Certified bond orders and charges of a C₁₂H₈ hydrocarbon with one square, one pentagon and one hexagon in the Hubbard model

The molecule is C₁₂H₈, with the SMILES C=C1C=C2C(=C1)c1ccccc12. Its 12 carbons, numbered in that order, have one π orbital each, and the 14 bonds are 1–2–3–4–5–6, 7–8–9–10–11–12, 2–6, 4–12, 5–7 and 7–12. The Hamiltonian is H = −Σ tᵢⱼhᵢⱼ + U Σ nᵢ↑nᵢ↓, where hᵢⱼ = Σσ (c†ᵢσ cⱼσ + h.c.) hops along a bond. The hopping tᵢⱼ is 1.1 on 1–2, 3–4 and 5–6, 0.9 on 2–3, 2–6, 4–5, 4–12 and 5–7, and 1 on the other bonds, with U = 4.

Consider the lowest state of this finite lattice model with 12 π electrons and total spin S = Sᶻ = 0, or the equal mixture if there are several. We bound its expectation values of 12 local operators X, such as h₁₂, n₃, n₁↑n₁↓ and S₁·S₂. A bond's order is ⟨hᵢⱼ⟩/2.

Bounds are rounded outwards (lower ones down, upper ones up, after a tiny safety margin that can shift even round values). Ratios and percentages come from the printed numbers.

The Hückel levels are −2.487, −1.858, −1.327, −1.175, −0.703, −0.577, 0.413, 0.750, 1.081, 1.625, 1.855 and 2.403, so 12 free electrons close a shell below a gap of 0.990. Atom by atom, the frontier orbitals are (0.46, 0.24, −0.20, −0.31, −0.31, −0.20, 0.36, 0.12, −0.29, −0.29, 0.12, 0.36) at −0.577 and (0.63, −0.24, −0.33, 0.32, 0.32, −0.33, −0.06, −0.20, 0.14, 0.14, −0.20, −0.06) at 0.413. A Lanczos vector of spin 0 over 853,776 determinants shows that the lowest singlet has ⟨H⟩ ≤ −7.6641, against −5.9873 for the best determinant found, a correlation energy of 1.6768. So that singlet's ⟨X⟩ lies between the least and greatest values over all moments that obey its ceiling on ⟨H⟩, make ⟨A†B⟩ a positive semidefinite matrix, and have ⟨A†Z⟩ = 0 for Z = Σnᵢ − 12 and the total Sᶻ and S⁺. They are also invariant under spin rotations and the symmetry (3↔6, 4↔5, 7↔12, 8↔11, 9↔10). A and B run over 1, cᵢσ, nᵢ, nᵢ↑nᵢ↓, cᵢ↑cᵢ↓ and the spins Sᵢ and the families below, together with adjoints, spin-rotated images and i ↔ j.

level | added | moments | ⟨H⟩ ≥ | room under the ceiling | room/correlation energy | seconds for all X
1 | nᵢ↓cᵢ↑ on the 12 atoms | 364 | −8.7913 | 1.1272 | 67% | 5.2
2 | Sᶻᵢcⱼ↑ + S⁻ᵢcⱼ↓ on the 14 bonds | 821 | −8.1418 | 0.4777 | 28% | 23
3 | c†ᵢσ cⱼσ′ and cᵢσ cⱼσ′ on the 14 bonds | 1339 | −8.0889 | 0.4248 | 25% | 64
4 | stationarity conditions, ⟨[H, A†B]⟩ = 0, true of any eigenstate, for A and B of the form cᵢ↑ or nᵢ↓cᵢ↑ | 1421 | −8.0746 | 0.4105 | 24% | 100

Each end of each interval on ⟨X⟩ has its own verified certificate.

X | free electrons | level 1 | level 2 | level 3 | level 4 | symmetry-averaged trial state
h₁₂ | 1.675 | [−0.32, 1.99] | [0.29, 1.88] | [0.353, 1.861] | [0.493, 1.509] | 1.377
h₂₃ | 0.762 | [−0.19, 1.37] | [0.06, 1.19] | [0.093, 1.159] | [0.193, 1.047] | 0.528
h₃₄ | 1.651 | [0.13, 1.85] | [0.57, 1.73] | [0.631, 1.716] | [0.732, 1.523] | 1.359
h₄₅ | 0.659 | [−0.71, 1.75] | [−0.25, 1.39] | [−0.205, 1.336] | [−0.037, 1.192] | 0.454
h₄,₁₂ | 0.636 | [−0.25, 1.53] | [0.04, 1.21] | [0.071, 1.176] | [0.136, 1.077] | 0.517
h₁₂ − h₄₅ | 1.016 | [−1.39, 2.25] | [−0.60, 1.79] | [−0.512, 1.736] | [−0.320, 1.415] | 0.923
n₁ | 0.862 | [0.44, 1.54] | [0.65, 1.32] | [0.675, 1.292] | [0.810, 1.169] | 0.988
n₃ | 1.034 | [0.66, 1.35] | [0.78, 1.24] | [0.798, 1.218] | [0.892, 1.116] | 1.008
n₁↑n₁↓ | 0.186 | [−0.01, 0.55] | [−0.01, 0.34] | [−0.001, 0.322] | [0.022, 0.228] | 0.080
n₇↑n₇↓ | 0.245 | [0.00, 0.37] | [0.01, 0.28] | [0.020, 0.271] | [0.052, 0.223] | 0.124
S₁·S₂ | −0.263 | [−0.75, 0.75] | [−0.70, 0.04] | [−0.689, 0.000] | [−0.595, −0.023] | −0.527
S₄·S₅ | −0.041 | [−0.74, 0.74] | [−0.56, 0.20] | [−0.510, 0.189] | [−0.482, 0.179] | −0.050

No level proves that bond 1–2 has a higher order than 4–5, that the interaction lowers ⟨n₁↑n₁↓⟩, that the interaction lowers ⟨S₁·S₂⟩ or that atom 1 has a positive π charge, as in the trial state. Subtracting level 4's intervals of h₁₂ and h₄₅ would give [−0.699, 1.546], 1.29 times as wide as bounding the difference itself. Stationarity narrows the intervals by 5% for S₄·S₅ up to 47% for n₃.

A worse trial state raises the ceiling. At level 3 the interval for h₄₅ then grows like this:

ceiling raised by | room | interval | width/√room
0 | 0.4248 | [−0.205, 1.336] | 2.4
0.4 | 0.8248 | [−0.498, 1.605] | 2.3
1 | 1.4248 | [−0.834, 1.838] | 2.2
6 | 6.4248 | [−2.000, 2.001] | 1.6

From the first row to the third, the width goes as the room to the power 0.45, near the ½ expected if the least energy at fixed ⟨X⟩ is quadratic in ⟨X⟩.